Certified correlations of the spin-(1, ½, 1) Heisenberg trimerized chain

Each cell n ∈ ℤ has spins aₙ, bₙ and cₙ of lengths 1, ½ and 1 (ħ = 1), and

H = Σₙ [aₙ·bₙ + bₙ·cₙ − cₙ·aₙ₊₁].

Bound the mean of O = aₙ·bₙ, averaged over n, in every ground state, and then other correlations.

Bounds are rounded outwards (lower ones down, upper ones up). Widths come from the printed bounds.

The spectrum of O runs from −1 to 0.5. A matrix-product state of bond dimension χ = 16 has energy at most U = −2.38746 per cell. A ground state of H is a trial state for H + tΣₙO, so if that operator's energy is at least L(t), then t⟨O⟩ ≥ L(t) − U.

For t = 1, that operator is the sum of the translates of

K = 2 a₂·b₂ + b₂·c₂ − c₁·a₂.

The cluster also holds a₃, which this operator leaves free but the sectors count. The lowest sectors of K begin at −3.2244 for total spin 3/2, −3.2244 for 5/2 and −3.2244 for 7/2. The lowest is a root of 4λ³ + 4λ² − 29λ − 1. So ⟨O⟩ ≥ (−3.225 + 2.38746)/1 ≥ −0.838.

For t = −0.5, take

K = 0.5 a₁·b₁ + b₁·c₁ − c₁·a₂.

For total spin 5/2, with a₁ + b₁ and a₁ + b₁ + c₁ of lengths (½, 3/2), (3/2, 3/2) or (3/2, 5/2), the matrix is [[−5/3, √5/3, 0], [√5/3, −29/60, −√21/5], [0, −√21/5, 23/20]]. The sectors of K begin at −1.628 for total spin ½, −1.849 for 3/2, −2.082 for 5/2 and −0.25 for 7/2. The lowest is a root of 16λ³ + 16λ² − 49λ − 27. So ⟨O⟩ ≤ (−2.082 + 2.38746)/(−0.5) ≤ −0.610.

Averaged over translations, any state's density matrix on the consecutive sites a₁, b₁, c₁, a₂, b₂, c₂, a₃, b₃ (written a₁…b₃) has equal marginals on its first and last five spins. Minimizing the energy over all such matrices, at round values of t picked with hindsight from the optimization below, gives:

t | L(t) | ⟨O⟩
−0.1 | −2.3167 | ≤ −0.707
−0.05 | −2.3521 | ≤ −0.707
−0.02 | −2.37356 | ≤ −0.695
0.05 | −2.4247 | ≥ −0.745
0.1 | −2.4619 | ≥ −0.745
0.2 | −2.5380 | ≥ −0.753

With t optimized for each side (in places only coarsely), and shown rounded, the interval closes as follows. Each row rests on separate certificates, which are not printed. Widths are fractions of the operator's spectral range.

best cluster tried of each length, by L(0) | L(0) | best t found (lower, upper) | ⟨O⟩ | width | time
a₁…a₂ | −2.446 | 1.17, −0.457 | −0.941 to −0.609 | 22% | 0.4 s
c₁…a₃ | −2.428 | 0.83, −0.52 | −0.835 to −0.611 | 15% | 0.1 s
b₁…a₃ | −2.3921 | 0.21, −0.18 | −0.774 to −0.680 | 6.3% | 0.2 s
a₁…a₃ | −2.3890 | 0.114, −0.10 | −0.752 to −0.697 | 3.7% | 0.6 s
a₁…b₃ | −2.38805 | 0.071, −0.067 | −0.744 to −0.709 | 2.3% | 2 s

Without any U, a₁…b₃ allows −1 to 0.5; with U = −1.99999 (χ = 1), −0.993 to −0.149; with U = −2.374 (χ = 2), −0.804 to −0.638.

The same method bounds other means. The last two columns, from the density matrix that gives L(0) and from the trial state, are uncertified.

operator | spectral range | proved on a₁…b₃ | width | at L(0) | trial state
aₙ·bₙ | 1.5 | −0.744 to −0.709 | 2.3% | −0.727 | −0.727
cₙ·aₙ₊₁ | 3 | 0.926 to 0.943 | 0.57% | 0.935 | 0.934
(cₙ·aₙ₊₁)² | 3 | 1.0003 to 1.0028 | 0.083% | 1.0013 | 1.0013
aₙ·cₙ | 3 | 0.9903 to 0.9969 | 0.22% | 0.9941 | 0.9920
bₙ·aₙ₊₁ | 1.5 | −0.456 to −0.417 | 2.6% | −0.437 | −0.435
aₙ·aₙ₊₁ | 3 | 0.892 to 0.922 | 1.0% | 0.907 | 0.903
bₙ·bₙ₊₁ | 1 | 0.155 to 0.174 | 1.9% | 0.164 | 0.161
aₙ·bₙ₊₁ | 1.5 | −0.383 to −0.336 | 3.1% | −0.360 | −0.350
cₙ·aₙ₊₂ | 3 | 0.867 to 0.910 | 1.4% | 0.887 | 0.876

These averages over n have consequences. The spins aₙ and bₙ are entangled for at least some n, as −0.709 < −0.5, the limit for separable states.